Building Bazley's bound for ¹Ag, ³Bu and ¹Bu in Li₂H₂⁶⁺ (trans chain, R = 1.25 bohr)

Two electrons move in the continuum around fixed nuclei: Li(1), H(1), H(2) and Li(2) form a chain with bonds R, bond angles of 120° and a dihedral angle of 180°, where R = 1.25. In atomic units Ĥ = h₁ + h₂ + 1/r₁₂, with h = −∇²/2 − 3/r_Li(1) − 1/r_H(1) − 1/r_H(2) − 3/r_Li(2). Energies omit the nuclear repulsion, 1/1.25 + 2·3/1.25 + 2·3/2.165 + 9/3.307 ≈ 11.093. The point group is C2h, with Li(1) at (1.25, 1.08, 0), H(1) at (0.63, 0, 0), H(2) at (−0.63, 0, 0) and Li(2) at (−1.25, −1.08, 0). In each of the sectors ¹Ag (totally symmetric), ³Bu (transforming like x) and ¹Bu, the levels are E₀ ≤ E₁ ≤ …, with each multiplet counted once. Which configurations carry the lower bound on E₀?

Bounds are rounded outwards (lower ones down, upper ones up), and M's diagonal is rounded up with a margin. Gaps and percentages come from the printed numbers.

The states of h below −1.6 are counted by the eigenvalues above 1 of its Birman–Schwinger kernel. Expanding that in 2024 Sturmians, with a bound on the rest, shows that eigenvalue number 25 is at most 0.982, so there are only 24: 9×ag + 8×bu + 4×au + 3×bg. Gaussian orbitals |i⟩ approximate those, and 4×bu + 2×au + 3×ag + bg more, marked °, allow for correlation. Bounds on their residuals prove h ≥ Σ eᵢ|i⟩⟨i| − 1.6(1 − P), where P projects on all 34. These are the main ones used below, with their radius about the centre of charge, their mean inverse distance from each kind of centre (which shows where they sit) and their e:

orbital | √⟨r²⟩ | ⟨1/r_Li(1)⟩ | ⟨1/r_H(1)⟩ | e
1ag | 1.68 | 1.61 | 0.68 | −6.726
1bu | 1.69 | 1.64 | 0.66 | −6.702
2ag | 1.11 | 0.72 | 1.22 | −4.608
2bu | 1.50 | 0.64 | 1.00 | −3.599
3bu | 1.7 | 0.70 | 0.76 | −3.159
4ag | 2.4 | 0.52 | 0.51 | −2.758
4bu | 2.7 | 0.57 | 0.43 | −2.612
5ag | 2.7 | 0.49 | 0.52 | −2.265
9bu° | 2.5 | 1.10 | 0.52 | −1.358
11ag° | 2.6 | 0.80 | 0.60 | −0.986
12ag° | 2.4 | 1.46 | 0.61 | −0.538

Without repulsion a configuration has its bare energy, the sum of its e. A state with an electron outside P is only known to lie above −6.726 − 1.6 = −8.326, a ceiling on every bound from these orbitals. Bazley's projection restores part of the repulsion: by Cauchy–Schwarz, 1/r₁₂ is at least the operator that is (Q r₁₂ Q)⁻¹ on a set Q of configurations and 0 elsewhere, so that replacement lowers every level. A bound is set either by an eigenvalue of the matrix inside Q or by something left outside. Q starts from the lowest configuration. Each later step adds the lowest one outside if that holds the bound down, and otherwise the one that gains most at that step. The first few give a certificate: with their bare energies D on a diagonal and a rounded matrix M ≥ Q r₁₂ Q, completing squares in D + M⁻¹ − x leaves as many negative ones as there are eigenvalues below x. That is done with the exact M⁻¹ and shown rounded, without terms under 0.0005, and rounding M and x can leave it a little below the table's row for the same configurations. The conclusions use each table's last row, and not these short certificates.

¹Ag has 12·13/2 (ag⊗ag) + 12·13/2 (bu⊗bu) + 6·7/2 (au⊗au) + 4·5/2 (bg⊗bg) = 187 configurations. From above, 256 correlated Gaussians give −13.1057, which leaves 0.3463 to recover from bare (1ag)².

added to Q | its bare energy | bound set by | E₀ ≥ | recovered
(1ag)² | −6.726 − 6.726 = −13.452 | (1bu)² | −13.404 | 13.9%
(1bu)² | −6.702 − 6.702 = −13.404 | Q's matrix | −13.119 | 96.2%
1ag 2ag | −6.726 − 4.608 = −11.334 | Q's matrix | −13.115 | 97.3%
1bu 3bu | −6.702 − 3.159 = −9.861 | Q's matrix | −13.114 | 97.6%
1ag 4ag | −6.726 − 2.758 = −9.484 | Q's matrix | −13.114 | 97.6%
1ag 11ag° | −6.726 − 0.986 = −7.712 | Q's matrix | −13.113 | 97.9%
1bu 2bu | −6.702 − 3.599 = −10.301 | Q's matrix | −13.112 | 98.2%
all 187 |  | Q's matrix | −13.111 | 98.5%

For the first three, with x = −13.116:

rows of M | rows of M⁻¹, to four decimals | diagonal of D + M⁻¹ − x
1.982  −1.236  0.093 | 0.8280  0.5228  0.0559 | 0.4920
−1.236  1.994  −0.343 | 0.5228  0.8484  0.1324 | 0.5604
0.093  −0.343  1.830 | 0.0559  0.1324  0.5684 | 2.3504

The quadratic form is about 2.350(v₃ + 0.024v₁ + 0.056v₂)² + 0.553(v₂ + 0.940v₁)² + 0.0022v₁². Outside Q nothing is below 1bu 2bu at −10.301, so E₀ ≥ −13.116, against the table's −13.115. Ignoring everything outside Q, (1ag)² alone, with its own ⟨r₁₂⟩, would give the false −13.452 + 1/1.981 ≈ −12.947. Using only M's diagonal would give −12.947, which is 0.1587 above the upper bound.

³Bu has 12·12 (ag⊗bu) + 6·4 (au⊗bg) = 168 configurations. From above, 128 correlated Gaussians give −13.1052, which leaves 0.3228 to recover from bare 1ag 1bu.

added to Q | its bare energy | bound set by | E₀ ≥ | recovered
1ag 1bu | −6.726 − 6.702 = −13.428 | Q's matrix | −13.118 | 96.0%
1bu 2ag | −6.702 − 4.608 = −11.310 | Q's matrix | −13.115 | 97.0%
1ag 3bu | −6.726 − 3.159 = −9.885 | Q's matrix | −13.114 | 97.3%
1bu 4ag | −6.702 − 2.758 = −9.460 | Q's matrix | −13.113 | 97.6%
1bu 11ag° | −6.702 − 0.986 = −7.688 | Q's matrix | −13.112 | 97.9%
1ag 2bu | −6.726 − 3.599 = −10.325 | Q's matrix | −13.112 | 97.9%
1ag 9bu° | −6.726 − 1.358 = −8.084 | Q's matrix | −13.112 | 97.9%
all 168 |  | Q's matrix | −13.111 | 98.2%

For the first three, with x = −13.114:

rows of M | rows of M⁻¹, to four decimals | diagonal of D + M⁻¹ − x
3.225  −0.304  0.205 | 0.3157  0.0450  −0.0216 | 0.0017
−0.304  1.941  −0.399 | 0.0450  0.5419  0.0957 | 2.3459
0.205  −0.399  2.162 | −0.0216  0.0957  0.4823 | 3.7113

The quadratic form is about 3.711(v₃ − 0.006v₁ + 0.026v₂)² + 2.343(v₂ + 0.019v₁)² + 0.0007v₁². Outside Q nothing is below 1ag 2bu at −10.325, so E₀ ≥ −13.114.

¹Bu has 12·12 (ag⊗bu) + 6·4 (au⊗bg) = 168 configurations. From above, 256 correlated Gaussians give −11.7727, which leaves 1.6553 to recover from bare 1ag 1bu.

added to Q | its bare energy | bound set by | E₀ ≥ | recovered
1ag 1bu | −6.726 − 6.702 = −13.428 | Q's matrix | −12.098 | 80.3%
1bu 2ag | −6.702 − 4.608 = −11.310 | Q's matrix | −12.079 | 81.5%
1ag 4bu | −6.726 − 2.612 = −9.338 | Q's matrix | −12.068 | 82.2%
1bu 4ag | −6.702 − 2.758 = −9.460 | Q's matrix | −12.053 | 83.1%
1ag 9bu° | −6.726 − 1.358 = −8.084 | Q's matrix | −12.041 | 83.8%
1bu 12ag° | −6.702 − 0.538 = −7.240 | Q's matrix | −12.022 | 84.9%
1bu 5ag | −6.702 − 2.265 = −8.967 | Q's matrix | −12.014 | 85.4%
all 168 |  | Q's matrix | −11.914 | 91.5%

For the first three, with x = −12.07:

rows of M | rows of M⁻¹, to four decimals | diagonal of D + M⁻¹ − x
0.752  −0.181  −0.139 | 1.3747  0.1355  0.0666 | 0.0167
−0.181  1.830  0.012 | 0.1355  0.5598  0.0043 | 1.3198
−0.139  0.012  2.845 | 0.0666  0.0043  0.3547 | 3.0867

The quadratic form is about 3.087(v₃ + 0.022v₁ + 0.001v₂)² + 1.320(v₂ + 0.103v₁)² + 0.0014v₁². Outside Q nothing is below 1ag 2bu at −10.325, so E₀ ≥ −12.07, against the table's −12.068.

Taking out of the full Q every configuration with an orbital of one symmetry lowers the bounds by:

orbitals | ¹Ag | ³Bu | ¹Bu
ag | 0.341 (to bare (1ag)²) | 0.317 (to bare 1ag 1bu) | 1.514 (to bare 1ag 1bu)
bu | 0.293 (to bare (1bu)²) | 0.317 (to bare 1ag 1bu) | 1.514 (to bare 1ag 1bu)
au | under 0.001 | under 0.001 | 0.015
bg | under 0.001 | under 0.001 | 0.015

The full bounds took 52 s. In the vector that attains each (uncertified), the slack comes from the projected repulsion and from replacing h by e. Those two parts reach from the unrounded bound up to that vector's own true energy, and so need not add up to the gap to the Gaussians' upper bound. That gap is also given relative to the ionization energy (the ion's ground energy, from a separate trial function, less this level's upper bound: −6.723 + 13.105 = 6.382 for ¹Ag, −6.723 + 13.105 = 6.382 for ³Bu, −6.723 + 11.772 = 5.049 for ¹Bu).

sector | leading weights | true − projected repulsion | ⟨h₁ + h₂⟩ − bare | gap
¹Ag | (1ag)² 0.523, (1bu)² 0.476, 1ag 2ag 0.00036 | 0.3175 − 0.3173 = 0.0002 | 0.0049 | 0.0053 (0.083%)
³Bu | 1ag 1bu 0.999, 1bu 2ag 0.00037 | 0.3168 − 0.3167 = 0.0001 | 0.0049 | 0.0058 (0.091%)
¹Bu | 1ag 1bu 0.966, 1bu 2ag 0.022, 1ag 4bu 0.0027 | 1.5697 − 1.4156 = 0.1541 | 0.0104 | 0.1413 (2.8%)